A conformal image of the disc, of degree 6

The region is the image of |z| < 1 under f = z + z²/2 + z³/3 + z⁴/6 + 2z⁵/15 + z⁶/9. Bound the lowest eigenvalue λ of the continuum −∇² with a hard wall.

Bounds are rounded outwards (lower ones down, upper ones up). Gaps and percentages come from the printed bounds.

Here f′ = 1 + z + z² + 2z³/3 + 2z⁴/3 + 2z⁵/3. As (1 − z)f′ = 1 − z³/3 − 2z⁶/3 has a positive real part, f is close-to-convex and so one-to-one (Kaplan). Pulled back to the disc, with z = r exp(iθ), the problem is −∇²ψ = λ|f′|²ψ. The area is π(1 + 1/2 + 1/3 + 1/9 + 4/45 + 2/27) ≤ 2.10741π, so with j = 2.4048255…, Faber–Krahn gives λ ≥ j²/2.10741 ≥ 2.744. The trial state 1 − r² gives λ ≤ 1/(1/6 + 1/24 + 1/60 + 1/270 + 2/945 + 1/756) ≤ 4.308. The torsion function solves −∇²w₁ = |f′|² term by term:

source | term of w₁ | ∫source×w₁/π
1 | (1 − r²)/4 | 67/336
r² | (1 − r⁴)/16 | 95/1344
r⁴ | (1 − r⁶)/36 | 0.036731
4r⁶/9 | (1 − r⁸)/144 | 0.010059
4r⁸/9 | (1 − r¹⁰)/225 | 0.006838
4r¹⁰/9 | (1 − r¹²)/324 | 0.004958
2r × cos θ | (r − r³)/4 × cos θ | 389/5040
2r³ × cos θ | (r − r⁵)/12 × cos θ | 365/9072
4r⁵/3 × cos θ | (r − r⁷)/36 × cos θ | 0.016559
8r⁷/9 × cos θ | (r − r⁹)/90 × cos θ | 0.007514
8r⁹/9 × cos θ | (r − r¹¹)/135 × cos θ | 0.005453
2r² × cos 2θ | (r² − r⁴)/6 × cos 2θ | 113/4536
4r⁴/3 × cos 2θ | (r² − r⁶)/24 × cos 2θ | 29/2835
4r⁶/3 × cos 2θ | (r² − r⁸)/45 × cos 2θ | 0.006951
8r⁸/9 × cos 2θ | (r² − r¹⁰)/108 × cos 2θ | 0.003358
4r³/3 × cos 3θ | (r³ − r⁵)/12 × cos 3θ | 1/168
4r⁵/3 × cos 3θ | (r³ − r⁷)/30 × cos 3θ | 17/4200
4r⁷/3 × cos 3θ | (r³ − r⁹)/54 × cos 3θ | 0.002935
4r⁴/3 × cos 4θ | (r⁴ − r⁶)/15 × cos 4θ | 4/1575
4r⁶/3 × cos 4θ | (r⁴ − r⁸)/36 × cos 4θ | 0.001830
4r⁵/3 × cos 5θ | (r⁵ − r⁷)/18 × cos 5θ | 1/1134

The last column adds up to m₁ ≤ 0.53926. The disc with the same torsional rigidity πm₁ has a lower level (Kohler-Jobin), so λ ≥ j²/√(8m₁) ≥ 2.7843. Iterate −∇²wₙ₊₁ = |f′|²wₙ exactly, with mₙ = ∫|f′|²wₙ/π and m₀ = area/π. Then wₙ has the energy m₂ₙ₋₁/m₂ₙ, an upper bound, and the variance m₂ₙ₋₂/m₂ₙ − (m₂ₙ₋₁/m₂ₙ)². From below, Payne–Rayner's (∫ψ)² ≥ (4π/λ)∫ψ² gives λ²ⁿ⁺¹ ≥ 4/m₂ₙ, and Temple can use λ₂ ≥ 5.48, twice Faber–Krahn's bound (Krahn–Szegő).

n | m₂ₙ₋₁ | m₂ₙ | variance | Payne–Rayner | Temple | upper | Temple's gap/upper | time so far
1 | 0.5392547 | 0.1856963 | 2.916 | 2.7823 | 1.772 | 2.904 | 39% | 4 ms
2 | 0.06601313 | 0.02358802 | 0.0404 | 2.7917 | 2.783 | 2.799 | 0.57% | 20 ms
3 | 0.008436373 | 0.003017837 | 0.00136 | 2.7928 | 2.79499 | 2.795504 | 0.018% | 80 ms

The best mixtures of the first two, three and four iterates put λ in [2.7886, 2.7959], [2.795371, 2.795390] and [2.795388, 2.795389]. Against the last upper bound, Faber–Krahn is 1.8% too low, and Kohler-Jobin 0.40%.